The ground-state spin of Ni₁₂ as a hexagonal antiprism

All 12 sites are Ni²⁺ (s = 1). H = Σ J Sᵢ·Sⱼ over 24 bonds (model values, cm⁻¹):
J = 8 on 1–2, 1–6, 2–3, 3–4, 4–5, 5–6, 7–8, 7–12, 8–9, 9–10, 10–11, 11–12
J = −8 on 1–7, 1–8, 2–8, 2–9, 3–9, 3–10, 4–10, 4–11, 5–11, 5–12, 6–7, 6–12
Without diagonalizing, which total spin from 0 to 12 has the least energy E(S)? M is the total Sᶻ.

Bounds are rounded outwards (lower ones down, upper ones up). Differences and the percentage come from the printed bounds.

Lieb–Mattis fails on the loop 1–2–8–1, with its 1 antiferromagnetic bond. A best collinear state turns 2, 4, 6, 7, 9, 11 down and frustrates 1–7, 2–8, 3–9, 4–10, 5–11, 6–12, for an energy −192 + 2×48 = −96 and |M| = 0.

S(A) sums the spins on the sites A, and a ⊗ b → c gives the sizes of two spins and of their sum. In a coupled state Sᵢ acts as gᵢS(A) (projection theorem), with g = 1 at first. Joining A to B adds the energy K times the product S(A)·S(B), where K = Σ J gᵢgⱼ over the bonds between them:
  Align S(2,6) to 2: g = 1/2.
  Align S(3,5) to 2: g = 1/2.
  Align S(7,11) to 2: g = 1/2.
  Align S(8,10) to 2: g = 1/2.
  S(7,11) with S₁₂, 2 ⊗ 1 → 1: product (2 − 6 − 2)/2 = −3, K = 2×8×(1/2) = 8, energy −24; g scales by (6 − 3)/2 = 3/2 and −1/2.
  S(7,11,12) with S₉, 1 ⊗ 1 → 2: product (6 − 2 − 2)/2 = 1, K = 0, energy 0; g scales by 1/2 and 1/2.
  S(7,9,11,12) with S(8,10), 2 ⊗ 2 → 0: product (0 − 6 − 6)/2 = −6, K = 2×8×(3/8)×(1/2) + 2×8×(1/2)×(1/2) = 7, energy −42.
  S(3,5) with S₄, 2 ⊗ 1 → 1: product (2 − 6 − 2)/2 = −3, K = 2×8×(1/2) = 8, energy −24; g scales by (6 − 3)/2 = 3/2 and −1/2.
  S₁ with S(3,4,5), 1 ⊗ 1 → 2: product (6 − 2 − 2)/2 = 1, K = 0, energy 0; g scales by 1/2 and 1/2.
  S(1,3,4,5) with S(2,6), 2 ⊗ 2 → 0: product (0 − 6 − 6)/2 = −6, K = 2×8×(1/2)×(1/2) + 2×8×(3/8)×(1/2) = 7, energy −42.
So min E ≤ −2×24 − 2×42 = −132, with S = 0. A matrix-product state certifies E(0) ≤ −141.51. Any sector with a lower bound above that is out.

Split H − 32M into solvable pieces and their symmetry images, whose minima add up to a lower bound. M′ is a piece's own M:
  8 S₁·S₂ − 16M′ is least at 1 ⊗ 1 → 1: 8×(−1) − 16×1 = −24 [12 images]
  −8 S₁·S₇ is least at 1 ⊗ 1 → 2: 8×(−1) = −8 [12 images]
The pieces' fields total 2×16 = 32 on every site. The sum is −12×24 − 12×8 = −384, so at M = S, E(S) ≥ −384 + 32S. That reaches −141.51 at S ≈ 7.58, and excludes S ≥ 8.

A moment bound minimizes ⟨H⟩ requiring only ⟨O†O⟩ ≥ 0 for spin polynomials O of a given degree (at degree 3, scalars and vectors on connected sites), and that S² acts as S(S+1) in the moments used. Optimality adds two facts about a sector's lowest state: ⟨[H, Sᵢ·Sⱼ×Sₖ]⟩ = 0, and ⟨[O, [H, O]]⟩ ≥ 0 for O = Σ c Sᵢ·Sⱼ. Certified bounds on E(S) (costs are for S = 0), with a dash where one wasn't run:
S | multiplets | degree 1 (6 moments, <0.1 s) ≥ | degree 2 (126, 0.1 s) ≥ | + optimality (126, 0.1 s) ≥ | + degree 3 (779, 1 s) ≥ | trial ≤
0 | 4213 | −192.01 | −145.38 | −144.43 | −142.38 | −141.51
1 | 11,298 | −190.67 | −143.82 | −142.76 | −140.20 | −136.03
2 | 15,026 | −188.01 | −140.34 | – | – | –
3 | 14,938 | −184.01 | −134.71 | – | – | –
4 | 12,078 | −178.67 | −127.02 | – | – | –
5 | 8162 | −172.01 | −117.33 | – | – | –
6 | 4642 | −164.01 | −105.77 | – | – | –
7 | 2211 | −154.67 | −92.39 | – | – | –
The spins not listed are already excluded.

Degree 1 removes none; degree 2 removes S = 2 to 7; optimality removes none; degree 3 removes S = 1. E(0) is enclosed to 0.87 cm⁻¹ (0.61% of 141.51). So the ground state has S = 0, as the collinear state suggests. The lowest level of another spin lies between −140.34 + 141.51 = 1.17 and −136.03 + 142.38 = 6.35 cm⁻¹ higher.

Uncertified, symmetrized ⟨Sᵢ·Sⱼ⟩ at S = 0 in the last relaxation (trial state in brackets), for one bond of each symmetry class: −1.39 (−1.40) on 1–2, 0.09 (0.07) on 1–7.